Confining the equilibrium size of ¹B₁u in two electrons on four charges 3/4 (60° rhombus)

Two electrons move in the continuum around fixed point charges: X(1), X(2), X(3) and X(4) go round a rhombus of side R, whose angle at X(1) is 60°. In atomic units Ĥ = h₁ + h₂ + 1/r₁₂ + C/R, with h = −∇²/2 − (3/4)/r_X(1) − (3/4)/r_X(2) − (3/4)/r_X(3) − (3/4)/r_X(4). Here C/R is the centres' exact repulsion, so C is 5·(9/16)/1 + (9/16)/1.732 ≈ 3.137. The point group is D2h, with X(1) at (0.87, 0, 0)R, X(2) at (0, 0.50, 0)R, X(3) at (−0.87, 0, 0)R and X(4) at (0, −0.50, 0)R. E(R) is the lowest level in ¹B₁u (transforming like z). Where is its minimum, with the shape held fixed?

Bounds are rounded outwards (lower ones down, upper ones up), C is rounded down in the bound for small R, and each chord's constant term comes from its rounded slope. Gaps and the percentage come from the printed numbers, and the gaps are rounded up.

At each size, h is replaced by certified lower bounds on its levels, and 1/r₁₂ by the smaller (Q r₁₂ Q)⁻¹ on a set Q of orbital pairs. That is Bazley's lower bound on E, and it also gives a ρ below the next level. A normalized ψ of K correlated Gaussians gives the upper bound λ, with residual r = (Ĥ − λ)ψ. For a shift c that makes Ĥ + c positive, (Ĥ − E)(Ĥ − ρ)/(Ĥ + c) ≥ 0. This weighted form of Temple's inequality puts E within the gap μ(ρ + c)/(ρ − λ) of λ, for a certified μ ≥ ⟨r|(Ĥ + c)⁻¹|r⟩, rounded up far enough to cover the rounding of λ. An uncertified scan with a small basis locates the well and guides the choice of sizes. At R = 3.8, where ρ = −0.359 and c = 2.005:

K | λ | weighted gap
8 | −0.4289 | 0.00590·1.646/0.0699 ≤ 0.1390
16 | −0.4313 | 0.00148·1.646/0.0723 ≤ 0.0337
32 | −0.43188 | 0.000293·1.646/0.07288 ≤ 0.00662
64 | −0.43198 | 5.19×10⁻⁵·1.646/0.07298 ≤ 0.00118
128 | −0.432005 | 1.11×10⁻⁵·1.646/0.073005 ≤ 0.000251

The well's lowest upper bound is U = −0.432005, at R = 3.8. Other sizes, each with its own c, can do with fewer Gaussians where they lie well above that:

R | Bazley | ρ | K | λ | weighted gap | best lower bound L | seconds
0.9 | 0.6032 | 0.837 | 8 | 0.618 | 0.00731·4.952/0.219 ≤ 0.166 | 0.6032 | 13
2 | −0.3231 | −0.151 | 8 | −0.3134 | 0.00584·2.541/0.1624 ≤ 0.0914 | −0.3231 | 17
3.2 | −0.4326 | −0.339 | 128 | −0.426439 | 1.02×10⁻⁵·1.711/0.087439 ≤ 0.000200 | −0.426639 | 63
3.6 | −0.4370 | −0.353 | 128 | −0.431538 | 1.10×10⁻⁵·1.646/0.078538 ≤ 0.000231 | −0.431769 | 64
3.8 | −0.4366 | −0.359 | 128 | −0.432005 | 1.11×10⁻⁵·1.646/0.073005 ≤ 0.000251 | −0.432256 | 56
4 | −0.4357 | −0.363 | 128 | −0.431538 | 3.18×10⁻⁵·1.623/0.068538 ≤ 0.000754 | −0.432292 | 46
4.05 | −0.4354 | −0.365 | 128 | −0.431316 | 1.49×10⁻⁵·1.631/0.066316 ≤ 0.000367 | −0.431683 | 59
4.6 | −0.4308 | −0.373 | 128 | −0.426787 | 1.18×10⁻⁵·1.615/0.053787 ≤ 0.000355 | −0.427142 | 63
6.5 | −0.4064 | −0.363 | 16 | −0.4033 | 0.00186·1.725/0.0403 ≤ 0.0797 | −0.4064 | 33
11.5 | −0.4341 | −0.403 | 32 | −0.378 | no bound | −0.4341 | 35

Scaling lengths by R turns R²Ĥ into a kinetic energy plus R times a fixed potential, so R²E is concave and lies above its chords. Between sizes a and b, R²(E − U) is therefore at least its own chord less |U|(R − a)(b − R). Give each size with L > U the reach w = R√((L − U)/|U|), rounded down. By Cauchy–Schwarz, E stays above U between two sizes whose reaches add up to more than the step between them:

R | L − U | w | w + next w, against the step
0.9 | 1.035205 | 1.39 | 2.39 > 1.1
2 | 0.108905 | 1 | 1.356 > 1.2
3.2 | 0.005366 | 0.356 | 0.4401 > 0.4
3.6 | 0.000236 | 0.0841 | —
3.8 | −0.000251 | no reach | —
4 | −0.000287 | no reach | —
4.05 | 0.000322 | 0.11 | 0.598 > 0.55
4.6 | 0.004863 | 0.488 | 2.068 > 1.9
6.5 | 0.025605 | 1.58 | —
11.5 | −0.002095 | no reach | —

For small R, uniting the centres and dropping the electrons' repulsion (1s², charge 3) gives E ≥ −9 + 3.1372/R, which is at least 1.45 up to R = 0.3. Its reach there is 0.626, and 2.016 > 0.6 joins it to R = 0.9. Over R ≤ 6.5, then, E is lowest between R = 3.6 and 4.05 (±5.9%), which proves a local minimum. The chords there, rounded down to R²E ≥ 6.033180 − 3.230252R, 6.581235 − 3.374477R and 6.204004 − 3.280169R, keep E above −0.43239, −0.43256 and −0.43230, so that minimum is in [−0.43256, −0.432005]. Reaching R = 6.5 from there costs at least 0.025605. The minimum is at least 0.12994 above separated centres with one 1s electron on a charge 3/4 and one 1s electron on another charge 3/4 (−9/32 − 9/32 = −0.5625). Bazley's bounds alone first exceed U at R = 2 and 4.6, going outwards.